The mixture A₂₀B in a one-dimensional trap, with contact forces

20 bosons A of mass 1 and one particle B of mass 1 move in ℝ, each with p²/2m + ½mx² (ħ = ω = 1). A pair at distance r has V = 0.1δ(r) for AA and V = −0.2δ(r) for AB. E is the ground-state energy.

Bounds, including those on the pairs' levels, are rounded outwards (lower ones down, upper ones up). The gap and percentages come from the printed numbers.

The total mass is 20 + 1 = 21. Post's identity makes H − 1/2 a sum of pair terms ½wp² + ½kr² + V, with k = mm′/21 and w = (m + m′)²/(21mm′). For gδ(r) the lowest level is η√(wk), where 2Γ(¾ − η/2)/Γ(¼ − η/2) = −γ and γ = g/(w³k)^¼.
pair | number | k | w | √(wk) | γ | η | level ≥
AA | 190 | 1/21 | 4/21 | 0.09524 | 0.74246 | 0.8181 | 0.0779
AB | 20 | 1/21 | 4/21 | 0.09524 | −1.4849 | −1.0088 | −0.0961
So E ≥ 0.5 + 190 × 0.0779 − 20 × 0.0961 = 13.3790.

The internal kinetic energy of A₂₀ can be reshared, since any normalized mix of pᵢ − P/N, pⱼ − P′/N′ and two species' relative momentum is conjugate to r, with P and P′ their total momenta. A share s from N bosons of total mass M gives like pairs w = 4s/M, and n unlike pairs √w = Σ√(s(N − 1)²/Mn) + √((M + M′)²/21MM′n). A gives 0.79 (was 20/21) to AA and 0.21 (was 1/21) to AB (8 ms to optimize).
pair | w, rounded down | √(wk) | γ | η | level ≥
AA | 0.79 × 1/5 ≥ 0.15800 | 0.08674 | 0.8542 | 0.8522 | 0.0739
AB | [√(0.21 × 361/400) + √(21/400)]² ≥ 0.44152 | 0.1450 | −0.7904 | −0.1123 | −0.0163
Now E ≥ 0.5 + 190 × 0.0739 − 20 × 0.0163 = 14.2150.

From above take exp(−½Σar²), with a = 0.034 for AA and 0.08 for AB. A pair has ⟨r²⟩ = (1/2)R and ⟨δ⟩ = 1/√(πR), where R is its resistance in a network of conductances a. Modes within A have stiffness 20 × 0.034 + 1 × 0.08 = 0.76. Energies are rounded up.
pair | R | (1/4)a(1/m + 1/m′) | (1/4)kR | ⟨V⟩ | all such pairs
AA | 2/0.76 ≈ 2.6316 | 0.01700 | 0.03133 | 0.03478 | 15.79090
AB | (19/20)/0.76 + 1/1.600 ≈ 1.875 | 0.04000 | 0.02233 | −0.08240 | −0.40140
With the centre of mass, E ≤ 15.8895.

So 14.2150 ≤ E ≤ 15.8895. The gap 1.6745 is 20% of the trial state's Σ|⟨V⟩| = 8.26, and resharing closed 33% of Post's. Gaussians of the unrounded widths overshoot the reshared levels by totals of 1.3718 for AA and 0.3020 for AB, leaving 0.0007 for the trial state's extra kinetic energy and rounding. Repulsion wins, as E is above the free 10.5.

Changing only AB gives:
V for AB | A's share to AB | Post | reshared | upper
0.2δ(r) | 0.066 | 17.207 | 17.202 | 18.792
−0.1δ(r) | 0.12 | 15.177 | 15.311 | 16.692
−0.4δ(r) | 0.38 | 6.953 | 11.666 | 14.182